Bounds on the magnetization of the t–J model on a chain with four-rings, hexagons and five sites per cell at n = 2/5

Spin-½ electrons move on an infinite one-dimensional lattice with sites A, B, C, D and E in each cell, and the operators c are projected so that no site is doubly occupied. Each cell's bonds, with the far end's cell offset in brackets, are of four types:
  α: A–C, B–D
  β: A–D, B–C
  γ: C–E, D–E
  δ: C–A(1), D–B(1)
Coordination numbers are 3 for A and B, 4 for C and D, and 2 for E.

  H = Σ_bonds [−t T_ij + J(S_i·S_j − (1/4) n_i n_j)],

with T_ij = Σ_σ (c†_iσ c_jσ + h.c.), n_i = n_i↑ + n_i↓ and S_i the spin at i. Here t = 1 and J = 1.5. There are n = 2/5 electrons per site, or 2 per cell. Let m be twice the total Sᶻ per site, and e(m) the lowest energy per site at that m. How large can m be in a ground state, with and without a field term −b m?

Bounds are rounded outwards (lower ones down, upper ones up), and the lines' intercepts down. Percentages come from the printed numbers, and the percentage of saturation is rounded up.

Lower bounds come from Anderson's argument. In a symmetry-averaged state equivalent terms have equal means, so one cell of H − μ Σ n_i − 2bSᶻ has the same mean as any cluster operator h with the same total coefficient for each type of term. That mean is at least the lowest level of h over all particle numbers. The equivalent sites are A ~ B and C ~ D. The coefficients are optimized on the sites C0 A1 C1 D1 E1, and then on A0 B0 C0 D0 E0 A1 B1 C1 D1, there with T_ij and S_i·S_j allowed on further pairs, in 3 s a point. Sites are named by position, so B1 is site B of cell 1. Upper bounds are from matrix-product states of bond dimension up to 56. The gap between the two is given relative to the energy 0.8919 that the lowest trial state gains over uncorrelated sites, filled at random. These have energy −0.0960.

At m = 2/15, with sites numbered from 1 as listed, the coefficients on five sites, at μ = −1.81 and b = 0.986, round to
  h = −2 T_23 − 2 T_24 − T_35 − T_45 − 2 T_12 + 3 S_2·S_3 + 3 S_2·S_4 + 1.5 S_3·S_5 + 1.5 S_4·S_5 + 3 S_1·S_2 − 0.75 n_2 n_3 − 0.75 n_2 n_4 − 0.375 n_3 n_5 − 0.375 n_4 n_5 − 0.75 n_1 n_2 + 3.62 n_2 + 1.142 n_1 + 1.239 n_3 + 1.239 n_4 + 1.81 n_5 − 3.944 Sᶻ_2 − 0.891 Sᶻ_1 − 1.526 Sᶻ_3 − 1.527 Sᶻ_4 − 1.972 Sᶻ_5.
With 0, 1, 2, … electrons the lowest levels are about 0.00, −2.662, −2.662, −2.47, −1.33, 0.29. The proved minimum gives e ≥ [−2.6624 − 1.81 × 2 + 0.986 × 2/3]/5 ≥ −1.1251.

At m = 4/15, the coefficients on five sites, at μ = −1.68 and b = 1.1, round to
  h = −2 T_23 − 2 T_24 − T_35 − T_45 − 2 T_12 + 3 S_2·S_3 + 3 S_2·S_4 + 1.5 S_3·S_5 + 1.5 S_4·S_5 + 3 S_1·S_2 − 0.75 n_2 n_3 − 0.75 n_2 n_4 − 0.38 n_3 n_5 − 0.37 n_4 n_5 − 0.75 n_1 n_2 + 3.36 n_2 + 1.4 n_1 + 0.98 n_3 + 0.98 n_4 + 1.68 n_5 − 4.4 Sᶻ_2 − 0.5 Sᶻ_1 − 1.95 Sᶻ_3 − 1.95 Sᶻ_4 − 2.2 Sᶻ_5.
The levels are about 0.00, −3.027, −3.033, −3.021, −2.27, −0.58. The proved minimum gives e ≥ [−3.0330 − 1.68 × 2 + 1.1 × 4/3]/5 ≥ −0.9853. A separate certificate, not shown, has less rounded coefficients, and its own minimum over all particle numbers gives −0.9846.

The table's other lower bounds, including all those on 9 sites, come from separate certificates that are not shown. Unless stated otherwise, what follows uses the better lower bound in each row. Full polarization is m = 2/5. Each certificate holds at every m, as a line of slope b below e(m).
m | lower bound, 5 sites | lower bound, 9 sites | upper bound | gap | the better bound's line
0 | −1.2282 | −1.0123 | −0.9879 | 2.7% | −1.0123
2/15 | −1.1251 | −0.9586 | −0.9177 | 4.6% | −1.0368 + 0.586m
1/5 | −1.0568 | −0.9073 | −0.8765 | 3.5% | −1.0809 + 0.868m
4/15 | −0.9846 | −0.8488 | −0.8265 | 2.5% | −1.0851 + 0.886m
2/5 | −0.8373 | −0.7292 | −0.7173 | 1.3% | –
At full polarization any large enough b will do, so no line is listed.

Without a field, no line may lie above a trial energy at the ground state's m. Here the state with m = 0 reaches −0.9879, so m ≤ (−0.9879 + 1.0368)/0.586 ≤ 0.09. That is 23% of saturation at most. By convexity and spin reversal e(0) is the minimum, so full polarization costs at least −0.7292 + 0.9879 = 0.2587 and at most −0.7173 + 1.0123 = 0.295 per site. To beat the state with m = 1/5, saturation needs b ≥ (−0.7292 + 0.8765)/0.2 ≥ 0.736.

In a field, m minimizes e − bm. A line a + sm and a trial value Φ of e − bm then require a + (s − b)m ≤ Φ.
  At b = 0.2 the state with m = 0 reaches −0.9879, so m ≤ (−0.9879 + 1.0368)/(0.586 − 0.2) ≤ 0.13.
  At b = 0.4 the state with m = 0 reaches −0.9879, so m ≤ (−0.9879 + 1.0809)/(0.868 − 0.4) ≤ 0.20.
  At b = 0.5 the state with m = 0 reaches −0.9879, so m ≤ (−0.9879 + 1.0851)/(0.886 − 0.5) ≤ 0.26.
  At b = 0.7 the state with m = 1/5 reaches −1.0165, so m ≤ (−1.0165 + 1.0851)/(0.886 − 0.7) ≤ 0.37.

Convexity also brackets the field that holds a given m between chords:
  m = 2/15: b ≥ (−0.9586 + 0.9879)/(2/15) ≥ 0.21 and b ≤ (−0.7173 + 0.9586)/(4/15) ≤ 0.91
  m = 1/5: b ≥ (−0.9073 + 0.9879)/0.2 ≥ 0.40 and b ≤ (−0.7173 + 0.9073)/0.2 ≤ 0.95
  m = 4/15: b ≥ (−0.8488 + 0.9879)/(4/15) ≥ 0.52 and b ≤ (−0.7173 + 0.8488)/(2/15) ≤ 0.99